Bounds on the magnetization of the Kondo lattice model on the chain at n = 1

Spin-½ electrons move on an infinite one-dimensional lattice. Each site i also has a localized spin ½, labelled i′. The bonds are j–(j+1). Each site has two bonds.

  H = −Σ_bonds t T_ij + Σ_sites J_K S_i·S_i′,

with T_ij = Σ_σ (c†_iσ c_jσ + h.c.) and S_i the spin at i. Here t = 1 and J_K = 2. There is n = 1 electron per site. Let m be twice the total Sᶻ per site, and e(m) the lowest energy per site at that m. How large can m be in a ground state, with and without a field term −b m?

Bounds are rounded outwards (lower ones down, upper ones up), the lines' intercepts down and trial values Φ up; a tiny safety margin can shift even round values. Percentages come from the printed numbers, and the percentage of saturation is rounded up.

Lower bounds come from Anderson's argument. In a symmetry-averaged state equivalent terms have equal means, so one cell of H − 2bSᶻ has the same mean as any cluster operator h with the same total coefficient for each type of term. That mean is at least the lowest level of h over all particle numbers. The coefficients are optimized on the sites 0 1 2, and then on 0 1 2 3 4, there with T_ij and S_i·S_j allowed on further pairs, in 5 s a point. Upper bounds are from matrix-product states of bond dimension up to 56. The gap between the two is given relative to the energy 0.352 that the lowest trial state gains over uncorrelated sites, filled at random so as to minimize just the on-site terms. These have energy −1.500.

At m = 1/2, with sites numbered from 1 as listed, the coefficients on three sites, at b = 0.27, round to
  h = −(T_12 + T_23)/2 + 0.52(S_1·S_1′ + S_3·S_3′)/2 + 1.48 S_2·S_2′ − 0.11(Sᶻ_1 + Sᶻ_3)/2 − 0.43 Sᶻ_2 − 0.23(Sᶻ_1′ + Sᶻ_3′)/2 − 0.31 Sᶻ_2′.
With 0, 1, 2, … electrons the lowest levels are about −0.27, −1.58, −1.84, −1.940, −1.84, −1.58, −0.27. The proved minimum gives e ≥ −1.9396 + 0.27 × 0.5 ≥ −1.805. A separate certificate, not shown, has less rounded coefficients, and its own minimum over all particle numbers gives −1.803.

At m = 3/2, the coefficients on three sites, at b = 2.54, round to
  h = −(T_12 + T_23)/2 + 0.67(S_1·S_1′ + S_3·S_3′)/2 + 1.33 S_2·S_2′ − 2.33(Sᶻ_1 + Sᶻ_3)/2 − 2.75 Sᶻ_2 − 1.69(Sᶻ_1′ + Sᶻ_3′)/2 − 3.39 Sᶻ_2′.
The levels are about −2.54, −4.07, −4.567, −4.581, −4.567, −4.07, −2.54. The proved minimum gives e ≥ −4.5813 + 2.54 × 1.5 ≥ −0.772.

The table's other lower bounds, including all those on 5 sites, come from separate certificates that are not shown. Unless stated otherwise, what follows uses the better lower bound in each row. Full polarization is m = 2. Each certificate holds at every m, as a line of slope b below e(m).
m | lower bound, 3 sites | lower bound, 5 sites | upper bound | gap | the better bound's line
0 | −1.892 | −1.858 | −1.852 | 1.7% | −1.858
1/2 | −1.803 | −1.689 | −1.653 | 10% | −1.882 + 0.385m
2/3 | −1.753 | −1.624 | −1.575 | 14% | −1.886 + 0.392m
1 | −1.534 | −1.434 | −1.373 | 17% | −2.245 + 0.811m
4/3 | −1.195 | −1.021 | −0.969 | 15% | −3.372 + 1.763m
3/2 | −0.772 | −0.711 | −0.667 | 13% | −3.635 + 1.949m
The fully polarized state is a single product state, with e(2) = 0.5 exactly.

Without a field, no line may lie above a trial energy at the ground state's m. Here the state with m = 0 reaches −1.852, so m ≤ (−1.852 + 1.882)/0.385 ≤ 0.08. That is 4% of saturation at most. By convexity and spin reversal e(0) is the minimum, so full polarization costs at least 0.500 + 1.852 = 2.352 and at most 0.500 + 1.858 = 2.358 per site. To beat the state with m = 3/2, saturation needs b ≥ (0.500 + 0.667)/0.5 ≥ 2.334.

In a field, m minimizes e − bm. A line a + sm and a trial value Φ of e − bm then require a + (s − b)m ≤ Φ.
  At b = 0.4 the state with m = 1/2 reaches −1.853, so m ≤ (−1.853 + 2.245)/(0.811 − 0.4) ≤ 0.96.
  At b = 0.8 the state with m = 1 reaches −2.173, so m ≥ (−2.173 + 1.886)/(0.392 − 0.8) ≥ 0.70 and m ≤ (−2.173 + 3.372)/(1.763 − 0.8) ≤ 1.25.
  At b = 1.2 the state with m = 1 reaches −2.573, so m ≥ (−2.573 + 1.886)/(0.392 − 1.2) ≥ 0.85 and m ≤ (−2.573 + 3.635)/(1.949 − 1.2) ≤ 1.42.
  At b = 1.6 the state with m = 4/3 reaches −3.102, so m ≥ (−3.102 + 2.245)/(0.811 − 1.6) ≥ 1.08 and m ≤ (−3.102 + 3.635)/(1.949 − 1.6) ≤ 1.53.

Convexity also brackets the field that holds a given m between chords:
  m = 1/2: b ≥ (−1.689 + 1.852)/0.5 ≥ 0.32 and b ≤ (−1.373 + 1.689)/0.5 ≤ 0.64
  m = 2/3: b ≥ (−1.624 + 1.852)/(2/3) ≥ 0.34 and b ≤ (−1.373 + 1.624)/(1/3) ≤ 0.76
  m = 1: b ≥ (−1.434 + 1.653)/0.5 ≥ 0.43 and b ≤ (−0.969 + 1.434)/(1/3) ≤ 1.40
  m = 4/3: b ≥ (−1.021 + 1.373)/(1/3) ≥ 1.05 and b ≤ (−0.667 + 1.021)/(1/6) ≤ 2.13
  m = 3/2: b ≥ (−0.711 + 0.969)/(1/6) ≥ 1.54 and b ≤ (0.500 + 0.711)/0.5 ≤ 2.43